Making a bootstrap see the offset charge of two capacitively coupled Josephson junctions

Superconducting islands 1 and 2 and the ground, 0, are joined by the junctions 1–2 (area 0.5) and 2–0 (area 0.5). A junction of the default area, 1, has capacitance C and Josephson energy 0.25, in units of e²/2C. A further capacitance 0.5C joins each of 1–0 and 2–0. H = 4(n − g)ᵀc⁻¹(n − g) + V, where c is the capacitance matrix in units of C, nⱼ = −i ∂/∂φⱼ counts Cooper pairs, with no cut-off, the offset charges are g = (0.5, 0.5), and
  V = −0.125 cos φ₂ − 0.125 cos(φ₁ − φ₂).
Bound the ground energy E₀.

Bounds, including those on the charging energy, ε and the shift, are rounded outwards (lower ones down, upper ones up). Gaps and percentages come from the printed numbers.

Here c = [1, −0.5; −0.5, 1.5], so the charging energy at g = 0 is 4.8n₁² + 3.2n₁n₂ + 3.2n₂². With the offsets it is 4.8n₁² + 3.2n₁n₂ + 3.2n₂² − 6.4n₁ − 4.8n₂ + 2.8. With uⱼ = exp(iφⱼ), n − g has the same commutators as n, so squares alone can't prove more than the ground energy at g = 0. But charges are integers, which makes each of these products P nonnegative:
  n₁(n₁ − 1), n₂(n₂ − 1), (n₁ + n₂ − 1)(n₁ + n₂ − 2), (n₁ − n₂)(n₁ − n₂ − 1)

Subtracting
  3.1n₁(n₁ − 1) + 1.5n₂(n₂ − 1)
leaves the charging energy 1.7n₁² + 3.2n₁n₂ + 1.7n₂² − 3.3n₁ − 3.3n₂ + 2.8, which is at least 1.15 for all real n. Its offset can only raise the energy, so E₀ ≥ 1.15 + min ε, where ε is the local energy of any exp F under 1.7n₁² + 3.2n₁n₂ + 1.7n₂² + V. Take
  F = 0.07 cos φ₂ + 0.41 cos(φ₁ − φ₂)
  ∂₁F = −0.41 sin(φ₁ − φ₂)
  ∂₂F = −0.07 sin φ₂ + 0.41 sin(φ₁ − φ₂)
  ε = −0.020975 − 0.00287 cos φ₁ − 0.006 cos φ₂ − 0.043 cos(φ₁ − φ₂) + 0.004165 cos 2φ₂ + 0.00287 cos(φ₁ − 2φ₂) + 0.01681 cos(2φ₁ − 2φ₂)
A sum of squares proves ε ≥ −0.062, so E₀ ≥ 1.088. On the charge states (0, 0), (0, 1), (0, 2), (1, 0), (1, 1),
  H = [2.8, −0.0625, 0, 0, 0; −0.0625, 1.2, −0.0625, −0.0625, 0; 0, −0.0625, 6, 0, −0.0625; 0, −0.0625, 0, 1.2, −0.0625; 0, 0, −0.0625, −0.0625, 2.8],
and the vector (0.04, 1, 0.01, 0.99, 0.04) gives E₀ ≤ 1.13476.

Level L imposes ⟨O†O⟩ ≥ 0 on products of up to L of V's exponentials, or up to L − 1 and one charge, and ⟨O†PO⟩ ≥ 0 on products of up to L − 1. The duals are checked exactly. The gap is the distance to the best upper bound, relative to the shift E₀(g) − E₀(0) ≈ 1.14.

L | free moments | lower bound without P | with P | gap | seconds
1 | 15 | −0.009 | 1.102 | 0.028 | 0.03
2 | 67 | −0.004069 | 1.133852 | 2.9×10⁻⁵ | 0.2
3 | 167 | −0.0040673 | 1.1338850 | 1.8×10⁻⁷ | 2

A trial state with all |nⱼ| ≤ 15 gives E₀ ≤ 1.1338852. At g = 0, the last bound without P and a similar trial state put E₀(0) in [−0.0040673, −0.0040672], so the shift lies in [1.1379522, 1.1379525].

kept at level 2 (selected cases) | lower bound | part of the full gain
no P | −0.005 | 0%
only ⟨P⟩ ≥ 0 | 1.116 | 98.5%
only single islands' P | 1.133 | 100%
only P = n₁(n₁ − 1) | 0.987 | 87.2%
only P = n₂(n₂ − 1) | 0.647 | 57.3%
only P = (n₁ + n₂ − 1)(n₁ + n₂ − 2) | −0.005 | 0%
everything | 1.133 | 100%

The last optimum without P has ⟨n⟩ = g, and its least ⟨P⟩ is ⟨n₁(n₁ − 1)⟩ = −0.25, which no integer charge allows.

As the first offset varies, with the products P shifted to follow it:

g₁ | E₀, from level 2 and a trial state
0 | [0.73506, 0.73508]
0.1 | [0.67350, 0.67353]
0.2 | [0.66273, 0.66275]
0.3 | [0.74371, 0.74373]
0.4 | [0.91771, 0.91773]